A Delsarte–Yudin test of an eigenspace embedding of the point graph of a generalized quadrangle of order (3, 5) as a ground state of −r on S¹⁷

N = 64 classical particles lie on the unit sphere in ℝ¹⁸, and r is the chord between two. The energy E sums −r over all 2016 pairs, and E₀ is its minimum. The candidate is the vertices of the point graph of a generalized quadrangle of order (3, 5), which is distance-regular with intersection array {18, 15; 1, 6}, projected on the eigenspace −6 of its adjacency matrix and normalized.

Bounds are rounded outwards (lower ones down, upper ones up). Unlike other decimals, differences from a bound (also as percentages) use its printed value.

A vertex has 18, 45 others at graph distances 1, 2. The eigenvalue equation for the inner products t_i at distance i reads 18t₁ = −6, 1 + 2t₁ + 15t₂ = −6t₁, so they are −1/3, 1/9. Their squares sum to 32/9 over all vertices, which confirms the dimension 64/(32/9) = 18.

With t = x·y = 1 − r²/2, a pair has f(t) = −(2 − 2t)^(1/2). The zonal polynomials of S¹⁷ are P₁ = t, P₂ = (18t² − 1)/17, P₃ = (20t³ − 3t)/17, P₄ = (440t⁴ − 120t² + 3)/323, … Decimals are calculated from unrounded values, and then rounded.
t | partners n | f | P₂ | P₃ | P₄
−1/3 | 18 | −1.632993 | 1/17 | 7/459 | −397/26163
1/9 | 45 | −1.333333 | −7/153 | −223/12393 | 10403/2119203
So E/N = ½ Σ n f = −44.6969. The candidate's structure factors S_k = 1 + Σ n P_k are S₁ = 0, S₂ = 0, S₃ = 640/1377, S₄ = 223168/235467, so it's a 2-design. Any configuration's S_k are sums of squares, and for h = Σ c_k P_k,
2E/N = 64c₀ − h(1) + Σ n (f − h) + Σ_(k≥1) c_k S_k.
A bound needs h ≤ f and c₁, c₂, … ≥ 0.

Interpolating f at its own −1/3, −1/3, 1/9, 1/9 gives Newton coefficients −1.632993, 0.6123724, 0.1391899, 0.07038499, and h = −1.404367 + 0.7183303 P₁ + 0.1683875 P₂ + 0.05982724 P₃. It proves E₀/N ≥ −44.7109, and misses the candidate by (c₃S₃)/2 ≈ 0.014.

In an ideal 3-design, the 63 partners would have Σt = −1, Σt² = 23/9, Σt³ = −1. Gauss quadrature puts them at the roots of 405t² + 153t − 14, that is at −0.4539, 0.0762, with weights 10.94, 52.06. Let h touch f nearby. The divided differences of f at −4/9, −4/9, 1/10, 1/10 are
order 0: −1.699673, −1.699673, −1.341641, −1.341641
order 1: 0.5883484, 0.6576105, 0.745356
order 2: 0.1272161, 0.1611652
order 3: 0.06235547
Newton's products expand as
t + 4/9 = 4/9 + P₁
(t + 4/9)² = 41/162 + (8/9) P₁ + (17/18) P₂
(t + 4/9)²(t − 1/10) = 13/540 + (419/1620) P₁ + (1207/1620) P₂ + (17/20) P₃
So h = −1.404487 + 0.7175571 P₁ + 0.1666072 P₂ + 0.05300215 P₃. The slack f − h = (t + 4/9)²(t − 1/10)² f⁽⁴⁾(ξ)/24 is nonnegative, like every derivative of f. Hence E₀/N ≥ (64c₀ − h(1))/2 ≈ (64 × (−1.404487) − (−0.467321))/2, and
−44.7100 ≤ E₀/N ≤ −44.6969.

These bounds differ by 0.0131, which is 2.8% of the 0.475 saved over random positions. Of the slack, 4.9% comes from t = −1/3, 0.3% from t = 1/9 and 94.8% from S₃. The candidate is not a ground state: numerical descent reaches a verified E/N ≤ −44.7064, which is below the candidate's E/N by 0.00950, or 73% of the gap. So −44.7100 ≤ E₀/N ≤ −44.7064.

Lower degrees give −44.90 (degree 1, contacts at −0.016) and −44.746 (degree 2, contacts at −1, 0.025).